The spinless Salpeter equation for a particle of mass 5 in a power plus a logarithm

In the continuum in three dimensions (ħ = c = 1), H = √(p² + 25) + V(r), with V = r + 15 ln r. Bound the lowest level E for ℓ = 0, 1 and 3. Gaps are relative to the kinetic energy, without the rest mass.

Bounds are rounded outwards (lower ones down, upper ones up). Gaps and other percentages come from the printed numbers.

Two local substitutes for the root give lower bounds. One is Herbst's inequality, which in the sector ℓ is |p| ≥ C/r with C = 2Γ(ℓ/2 + 1)²/Γ(ℓ/2 + ½)². It's applied after √(p² + 25) ≥ s|p| + 5√(1 − s²) for any s in [0, 1]. The other uses that the square root is operator monotone: for any φ(r), 25 + p² ≥ M = 25 + φ′ + (2ℓ + 2)φ/r − φ², so H ≥ V + √M if M ≥ 0. From above, the root lies below each tangent (25 + p² + μ²)/(2μ), which gives a Schrödinger operator, and Ritz's method can take it exactly in momentum space. All bounds are proved in interval arithmetic. Brackets show the gap to the best bound on the other side.

For ℓ = 0, where the kinetic energy is about 12.0 (uncertified):
- With C = 2/π and s = 0.96, V + 0.96C/r ≥ −32.97, with its minimum at r ≈ 0.041, and the mass adds about 1.40, so E ≥ −31.6 (67%).
- φ = 3.8/(0.2 + r) gives M = 25 + 7.6/(r(0.2 + r)) − 18.24/(0.2 + r)² and E ≥ −26.6 (26%), tightest at r ≈ 0.062.
- φ = 2.4/(0.2 + r) + 0.9r/(0.01 + r²) gives M = 25 + 4.8/(r(0.2 + r)) + 2.7/(0.01 + r²) − 8.16/(0.2 + r)² − 4.32r/((0.2 + r)(0.01 + r²)) − 2.61r²/(0.01 + r²)² and E ≥ −25.4 (16%), tightest at r ≈ 0.037.
- The best φ solves a Klein–Gordon problem: a validated node count shows 25 + p² ≥ max(−24.8 − V, 0)², so E ≥ −24.8 (11%).
- The nonrelativistic tangent μ = 5 adds 5 to the level of p²/10 + V, at most −21.75, so E ≤ −16.7 (68%).
- The tangent μ = 17 adds about 9.24 to the level of p²/34 + V, at most −31.00, so E ≤ −21.7 (26%).
- The radial function e^(−19r) has ⟨V⟩ ≈ −40.64 and ⟨p²⟩ = 361, so Jensen's inequality would put its kinetic term below 19.65. Its momentum density, ∝ p²/(p² + 361)⁴, gives about 17.13, so E ≤ −23.5 (11%).
- Polynomials of 4, 6 and 8 terms times e^(−20r) give E ≤ −23.528, −23.528 and −23.529 (1.7 s).
So −24.8 ≤ E ≤ −23.529, a gap of 11%. The last Ritz step gained under 0.1% of that.

For ℓ = 1, where the kinetic energy is about 11.9 (uncertified):
- With C = π/2 and s = 0.96, V + 0.96C/r ≥ −19.36, with its minimum at r ≈ 0.10, and the mass adds about 1.40, so E ≥ −18.0 (35%).
- φ = 9.5/(0.5 + r) gives M = 25 + 38/(r(0.5 + r)) − 99.75/(0.5 + r)² and E ≥ −15.1 (11%), tightest at r ≈ 0.12.
- φ = 6/(0.5 + r) + 73r e^(−5r) gives M = 25 + 24/(r(0.5 + r)) − 42/(0.5 + r)² + 365e^(−5r) − 365r e^(−5r) − 876r e^(−5r)/(0.5 + r) − 5329r²e^(−10r) and E ≥ −14.46 (5.2%), tightest at r ≈ 0.093.
- The best φ gives E ≥ −14.20 (3.0%).
- The nonrelativistic tangent μ = 5 adds 5 to the level of p²/10 + V, at most −12.688, so E ≤ −7.68 (55%).
- The tangent μ = 17 adds about 9.235 to the level of p²/34 + V, at most −21.991, so E ≤ −12.75 (12%).
- The radial function r e^(−18r) has ⟨V⟩ ≈ −31.022 and ⟨p²⟩ = 324, so Jensen's inequality would put its kinetic term below 18.682. Its momentum density, ∝ p⁴/(p² + 324)⁶, gives about 17.187, so E ≤ −13.83 (3.1%).
- Polynomials of 4, 6 and 8 terms times r e^(−20r) give E ≤ −13.8433, −13.8434 and −13.8434 (1.7 s).
So −14.20 ≤ E ≤ −13.8434, a gap of 3.0%. The last Ritz step gained under 0.1% of that.

For ℓ = 3, where the kinetic energy is about 11.9 (uncertified):
- With C = 9π/8 and s = 0.96, V + 0.96C/r ≥ −7.08, with its minimum at r ≈ 0.22, and the mass adds about 1.40, so E ≥ −5.7 (18%).
- φ = 19/(1 + r) gives M = 25 + 152/(r(1 + r)) − 380/(1 + r)² and E ≥ −4.18 (4.8%), tightest at r ≈ 0.24.
- φ = 19.78/(1 + r) − 13e^(−10r) gives M = 25 + 158.24/(r(1 + r)) − 411.0284/(1 + r)² − 104e^(−10r)/r + 130e^(−10r) + 514.28e^(−10r)/(1 + r) − 169e^(−20r) and E ≥ −3.92 (2.7%), tightest at r ≈ 0.21.
- The best φ gives E ≥ −3.698 (0.79%).
- The nonrelativistic tangent μ = 5 adds 5 to the level of p²/10 + V, at most −2.8154, so E ≤ 2.185 (49%).
- The tangent μ = 17 adds about 9.2353 to the level of p²/34 + V, at most −12.2225, so E ≤ −2.987 (6.0%).
- The radial function r³ e^(−17r) has ⟨V⟩ ≈ −20.5211 and ⟨p²⟩ = 289, so Jensen's inequality would put its kinetic term below 17.7201. Its momentum density, ∝ p⁸/(p² + 289)¹⁰, gives about 16.9194, so E ≤ −3.601 (0.82%).
- Polynomials of 4, 6 and 8 terms times r³ e^(−15r) give E ≤ −3.60321, −3.60420 and −3.60426 (1.6 s).
So −3.698 ≤ E ≤ −3.60426, a gap of 0.79%. The last Ritz step gained under 0.1% of that.

The step from ℓ = 0 to ℓ = 1 is therefore between 9.3 and 11.0.